Ising model on the trellis lattice, with J₁, J₂, J₂′, J₃, J₅ and J₇

The infinite trellis lattice has sites (0,0), (0,1), repeated with periods (2,0) and (1,2), with metric R² = x² + 3y². Each site has a spin σ = ±1, and H = Σ J σᵢσⱼ, counting each pair once, with couplings labelled by symmetry class.

class | R² | example | pairs per site
1 | 3 | (0,0) to (0,1) | 1/2
2 | 4 | (1,−1) to (0,0) | 1
2′ | 4 | (0,0) to (2,0) | 1
3 | 7 | (0,0) to (2,1) | 1
5 | 13 | (0,0) to (1,2) | 2
7 | 19 | (0,0) to (4,1) | 1

Bound the ground-state energy per site, E₀, for (J₁, J₂, J₂′, J₃, J₅, J₇) = (−3, 2, 2, 1, 1, 1), (5, 1, 1, 2, 1, −1), (−10, −2, 3, 4, −2, 1), (3, 1, −1, −1, 1, −1) and (4, −1, −1, −3, −2, −2).

With spatial averages C = ⟨σᵢσⱼ⟩, the energy per site is E = (1/2)J₁C₁ + J₂C₂ + J₂′C₂′ + J₃C₃ + 2J₅C₅ + J₇C₇. An inequality that holds in every state of a small cluster can be averaged over all the cluster's symmetry images. That makes it a linear constraint on these moments in any configuration, periodic or not. Below, a, b, c, … are the values on a cluster's sites, in order, and brackets give the classes of their pairs. Each step adds a constraint that the last optimum violates, and minimizes E again. The steps were picked from a wider search, with the final certificate known.

For (−3, 2, 2, 1, 1, 1), E = −(3/2)C₁ + 2C₂ + 2C₂′ + C₃ + 2C₅ + C₇. Term by term, E ≥ −19/2 at the moments (C₁, C₂, C₂′, C₃, C₅, C₇) = (1, −1, −1, −1, −1, −1).
On the triangle a (1,−2), b (0,0), c (2,0) [bc in class 2′; ab, ac in 5], ⟨(a+b+c)²⟩ = 3 + 2C₂′ + 4C₅ ≥ 1, as the sum is odd, so L₁ = 1 + C₂′ + 2C₅ ≥ 0. It was −2 at the last optimum; now linear programming gives E ≥ −15/2 at (1, −1, −1, −1, 0, −1).
On the triangle a (−2,0), b (0,0), c (2,1) [ab in 2′; bc in 3; ac in 7], (a+b+c)² ≥ 1 gives L₂ = 1 + C₂′ + C₃ + C₇ ≥ 0. It was −2; now E ≥ −11/2 at (1, −1, −1, −1, 0, 1).
On (1,−1), (0,0), (2,0) [ab, ac in 2; bc in 2′], (a+b+c)² ≥ 1 gives L₃ = 1 + 2C₂ + C₂′ ≥ 0. It was −2, but (1, −1, 1, −1, −1, −1) still reaches −11/2.
On (0,0), (2,0), (0,1) [ac in 1; ab in 2′; bc in 3], (b+c−a)² ≥ 1 gives L₄ = 1 − C₁ − C₂′ + C₃ ≥ 0. It was −2; now E ≥ −9/2 at (1, −1/2, 0, 0, −1/2, −1).
The certificate is E + 9/2 = L₁ + (1/2)L₂ + L₃ + (1/2)L₄ + (1 − C₁) + (1/2)(1 + C₇), in which no term is negative. From above, a search of periodic cells suggests σ = −1 only where 2x − 3y ≡ 0, 1, 4, 13 mod 16 (8-site cell). Per cell 0 of 4, 6 of 8, 4 of 8, 4 of 8, 12 of 16 and 8 of 8 pairs are antiparallel, which matches the optimum, so E₀ = −9/2.
Relative to the ordering energy (a uniformly random configuration’s energy minus this one’s), 9/2, the gap went 111%, 67%, 22%, 22%, 0, and dropping one constraint reopens it to 22% (L₁), 22% (L₂), 22% (L₃) or 22% (L₄). For general couplings the multipliers are J₅ on L₁, (2J₂′ + 2J₃ − J₂ − 2J₅)/4 on L₂, J₂/2 on L₃, (J₂ − 2J₂′ + 2J₃ + 2J₅)/4 on L₄, (2J₂′ − 2J₁ − J₂ − 2J₃ − 2J₅)/4 on (1 − C₁) and (J₂ − 2J₂′ − 2J₃ + 2J₅ + 4J₇)/4 on (1 + C₇). Varying J₂′ alone, the proof holds for 1 ≤ J₂′ ≤ 3. Above 3 the structure is beaten by σ = −1 only where 2x − y ≡ 0, 7 mod 8 (4-site cell), with moments (1, 0, −1, −1, 0, 1).

For (5, 1, 1, 2, 1, −1), E = (5/2)C₁ + C₂ + C₂′ + 2C₃ + 2C₅ − C₇. With L₁ to L₄, E ≥ −15/2 at (−1, −1, 1, −1, −1, 1).
On (0,0), (0,1), (1,2) [ab in 1; bc in 2; ac in 5], (a+b+c)² ≥ 1 gives L₅ = 1 + C₁ + C₂ + C₅ ≥ 0. It was −2; now E ≥ −13/2 at (−1, 0, −1, −1, 0, 1).
On the sites of L₄, (a+b+c)² ≥ 1 gives L₆ = 1 + C₁ + C₂′ + C₃ ≥ 0. It was −2; now E ≥ −11/2 at (−1, 1, 1, −1, −1, 1).
On the sites of L₂, (b+c−a)² ≥ 1 gives L₇ = 1 − C₂′ + C₃ − C₇ ≥ 0. It was −2; now E ≥ −4 at (−1, 1/2, 0, 0, −1/2, 1).
The certificate is E + 4 = (1/2)L₁ + L₅ + (5/4)L₆ + (3/4)L₇ + (1/4)(1 + C₁) + (1/4)(1 − C₇). Take σ = −1 only where 2x − 3y ≡ 0, 1, 5, 12 mod 16 (8-site cell). Per cell 4 of 4, 2 of 8, 4 of 8, 4 of 8, 12 of 16 and 0 of 8 pairs are antiparallel, which matches the optimum, so E₀ = −4.
Relative to the ordering energy, 4, the gap went 88%, 63%, 38%, 0, and dropping one constraint reopens it to 13% (L₁), 38% (L₅), 63% (L₆) or 38% (L₇). As C₂′ = (1/2)L₆ − (1/2)L₇ − (1/2)(1 + C₁) + (1/2)(1 − C₇), any configuration within ε of E₀ has −2ε ≤ C₂′ ≤ 2ε.

For (−10, −2, 3, 4, −2, 1), E = −5C₁ − 2C₂ + 3C₂′ + 4C₃ − 4C₅ + C₇. With L₁ to L₇, E ≥ −17 at (1, 1, −1, −1, 1, 1).
On (0,0), (2,1), (1,2) [bc in 2; ab in 3; ac in 5], (a+b−c)² ≥ 1 gives L₈ = 1 − C₂ + C₃ − C₅ ≥ 0. It was −2; now E ≥ −12 at (1, 0, −1, 0, 1, 0).
On the sites of L₄, (a+b−c)² ≥ 1 gives L₉ = 1 − C₁ + C₂′ − C₃ ≥ 0. It was −1; now E ≥ −11 at (1, 0, −1, −1, 0, 1).
The certificate is E + 11 = L₂ + L₃ + 4L₈ + L₉ + 4(1 − C₁). Take σ = −1 only where 2x − y ≡ 0, 7 mod 8 (4-site cell). Per cell 0 of 2, 2 of 4, 4 of 4, 4 of 4, 4 of 8 and 0 of 4 pairs are antiparallel, which matches the optimum, so E₀ = −11.
Relative to the ordering energy, 11, the gap went 55%, 9.1%, 0, and dropping one constraint reopens it to 18% (L₂), 18% (L₃), 55% (L₈) or 9.1% (L₉). The simpler choice of σ = +1 everywhere has moments (1, 1, 1, 1, 1, 1), so the certificate's nonzero terms are L₂ = 4 and L₃ = 4, and it lies 4 + 4 = 8 above the lower bound.

For (3, 1, −1, −1, 1, −1), E = (3/2)C₁ + C₂ − C₂′ − C₃ + 2C₅ − C₇. With L₁ to L₉, E ≥ −11/2 at (−1, 1, 1, 1, −1, 1).
On the sites of L₈, (a−b+c)² ≥ 1 gives L₁₀ = 1 − C₂ − C₃ + C₅ ≥ 0. It was −2; now E ≥ −9/2 at (−1, 0, 1, 1, 0, 1).
The certificate is E + 9/2 = (3/2)L₅ + (1/2)L₁₀ + (1 − C₂′) + (1/2)(1 − C₃) + (1 − C₇). Take σ = −1 only where x ≡ 0 mod 2 (4-site cell). Per cell 0 of 2, 4 of 4, 0 of 4, 0 of 4, 8 of 8 and 0 of 4 pairs are antiparallel, and the moments are (1, −1, 1, 1, −1, 1), so E₀ = −9/2.
Relative to the ordering energy, 9/2, the gap went 22%, 0, and dropping one constraint reopens it to 67% (L₅) or 22% (L₁₀). The simpler choice of σ = −1 only where y ≡ 0 mod 2 (2-site cell) has moments (−1, −1, 1, −1, 1, −1), so the certificate's nonzero terms are L₁₀ = 4, 1 − C₃ = 2 and 1 − C₇ = 2, and it lies (1/2)·4 + (1/2)·2 + 2 = 5 above the lower bound.

For (4, −1, −1, −3, −2, −2), E = 2C₁ − C₂ − C₂′ − 3C₃ − 4C₅ − 2C₇. With L₁ to L₁₀, E ≥ −13 at (−1, 1, 1, 1, 1, 1).
On the sites of L₅, (a+b−c)² ≥ 1 gives L₁₁ = 1 + C₁ − C₂ − C₅ ≥ 0. It was −2; now E ≥ −11 at (−1, −1, 1, 1, 1, 1).
On the sites of L₈, (b+c−a)² ≥ 1 gives L₁₂ = 1 + C₂ − C₃ − C₅ ≥ 0. It was −2; now E ≥ −9 at (1, 1, 1, 1, 1, 1).
The certificate is E + 9 = 2L₁₁ + L₁₂ + (1 − C₂′) + 2(1 − C₃) + (1 − C₅) + 2(1 − C₇). Take σ = +1 everywhere. Per cell 0 of 1, 0 of 2, 0 of 2, 0 of 2, 0 of 4 and 0 of 2 pairs are antiparallel, which matches the optimum, so E₀ = −9.
Relative to the ordering energy, 9, the gap went 44%, 22%, 0, and dropping one constraint reopens it to 44% (L₁₁) or 22% (L₁₂). For general couplings the multipliers are J₁/2 on L₁₁, (J₁ + 2J₂)/2 on L₁₂, −J₂′ on (1 − C₂′), (−J₁ − 2J₂ − 2J₃)/2 on (1 − C₃), −J₁ − J₂ − 2J₅ on (1 − C₅) and −J₇ on (1 − C₇). Varying J₂ alone, the proof holds for −2 ≤ J₂ ≤ 0.

The searches whose results were kept took 0.01 s, with candidate clusters and inequalities already listed.